A two-dimensional acceptor with heavy–light hole mixing

In effective atomic units H = ½p² + 0.1[(p_x² − p_y²)σ_x + 2p_xp_yσ_y] − 1/r, with Pauli matrices σ for the two hole subbands. Enclose E, the lowest level with F_z = L_z + σ_z = 3, in the 2D continuum.

Bounds are rounded outwards (lower ones down, upper ones up). Gaps and percentages come from the printed numbers.

The bands' inverse masses are 0.8 and 1.2. The kinetic energy is ½p·Gp for a 4×4 matrix G, whose symmetric choice has eigenvalues 0.6, 1 (×2) and 1.4. The momenta commute, so 0.2iε_abσ_z can be added to G_ab for free, which makes them 0.8 (×3) and 1.6.

The kinetic energy is at least 0.4p², and the sector's lowest Coulomb level has n = 5/2, so E ≥ −1/(2·0.8·2.5²) ≥ −0.10000. From above, the trial function r² e^(−λr) with n, m, spin = 5/2, 2, ↑ has ⟨H⟩ = 0.5λ² − 0.4λ, and λ = 0.4 gives E ≤ −0.08.

To prove E ≥ ε, show that H − ε has no negative eigenvalue. For a share t of the kinetic energy, write H − ε = [t(p² + λ²)/2 − 1/r] + W. The bracket is diagonal in the Sturmians, which are Coulomb functions with the common exponent λ and ⟨1/r⟩ = 1. Its entries are tλn − 1, with n = radial nodes + |m| + ½, so only the first few are negative. W is a sum of squares ‖Xψ‖². Projecting each Xψ on a few Sturmians can only lower it, and leaves a finite matrix (Bazley–Fox).

Take t = 0.79, λ = 0.47 and ε = −0.08726, so that W = ½p·(G − 0.79)p + 0.0000045. Drop the last term, which is positive. Let c₁ to c₈ be ψ's coefficients on (n, m, spin) = (5/2, 2, ↑), (7/2, 2, ↑), (9/2, 2, ↑), (9/2, 4, ↓), (11/2, 2, ↑), (11/2, 4, ↓), (13/2, 2, ↑), (13/2, 4, ↓). The bracket is nonnegative on all others, and on these it gives
  −0.07175c₁² + 0.29955c₂² + 0.67085c₃² + 0.67085c₄² + 1.04215c₅² + 1.04215c₆² + 1.41345c₇² + 1.41345c₈².
Projected on n ≤ 11/2, the term in p·(G − t)p adds
  0.1219(c₁ + 0.4157c₂ − 0.08197c₃ − 1.269c₄ − 0.1530c₅ − 0.5172c₆ − 0.07870c₇ − 0.2103c₈)²
  + 0.1376(c₂ + 0.4240c₃ + 0.07631c₄ − 0.3682c₅ − 1.244c₆ − 0.1893c₇ − 0.5059c₈)²
  + 0.1268(c₃ + (10√7/147)c₄ + 0.02311c₅ + 0.006352c₆ − 0.4466c₇ − 1.193c₈)²
  + 0.02017(c₄ + 0.2539c₆ − 0.03553c₈)²
  + 0.006967(c₅ + (10√3/63)c₆ + (√2/2)c₇ + (10√15/63)c₈)²
  + 0.01747(c₆ + (√5/5)c₈)²
  + 0.002350(c₇)²
  + 0.01365(c₈)².
The sum has the diagonal 0.0502, 0.458, 0.823, 0.892, 1.07, 1.31, 1.45, 1.65. Eliminating c₈ down to c₁ gives the pivots 1.65, 1.45, 1.30, 1.07, 0.888, 0.797, 0.420, 0.018. With no negative pivots, E ≥ −0.08726.

Now every square is projected on n ≤ N + 1. The upper bound is Rayleigh–Ritz's on n ≤ N, with its own λ, and both are checked in interval arithmetic.
N | functions | λ | t | lower | upper | gap/binding | seconds, given λ
5/2 | 1 | 0.5 | 0.68 | −0.0856 | −0.0800 | 0.067 | 0.02
7/2 | 2 | 0.45 | 0.79 | −0.08461 | −0.0800 | 0.055 | 0.02
9/2 | 4 | 0.6 | 0.46 | −0.084232 | −0.084067 | 0.0020 | 0.03
13/2 | 8 | 0.6 | 0.46 | −0.084153 | −0.0841288 | 2.9e-4 | 0.02
17/2 | 12 | 0.8 | 0.26 | −0.0841365 | −0.08413332 | 3.8e-5 | 0.02
23/2 | 18 | 0.8 | 0.26 | −0.08413423 | −0.08413377 | 5.5e-6 | 0.02
31/2 | 26 | 1 | 0.16 | −0.084133920 | −0.084133882 | 4.5e-7 | 0.03
The binding energy obeys 0.084133882 ≤ −E ≤ 0.084133920, and relative gaps use its lower end. The earlier lower bounds fall short of the best upper one by 19% (heaviest mass) and 3.7% (the worked projection).

The best Ritz function's moments (uncertified), with the first trial's in brackets, are ⟨1/r⟩ ≈ 0.168 (0.160), ⟨r⟩ ≈ 7.16 (7.50), ⟨p²⟩ ≈ 0.185 (0.160) and ⟨σ_z⟩ ≈ 0.916 (1.00). The weights of abs(m) = 2 and 4 are 0.9582 and 0.0418.

Other levels, bounded the same way:
sector | level | lower | upper | level − E ≥ | ≤
F_z = 1 | 1 | −2.06690 | −2.06674 | −1.98277 | −1.98260
F_z = 2 | 1 | −0.231572 | −0.231556 | −0.147439 | −0.147422

Varying a factor on the mixing:
factor | binding at least | at most
0.3 | 0.080358 | 0.080360
0.6 | 0.081450 | 0.081452
0.9 | 0.083323 | 0.083324
1 | 0.084133 | 0.084134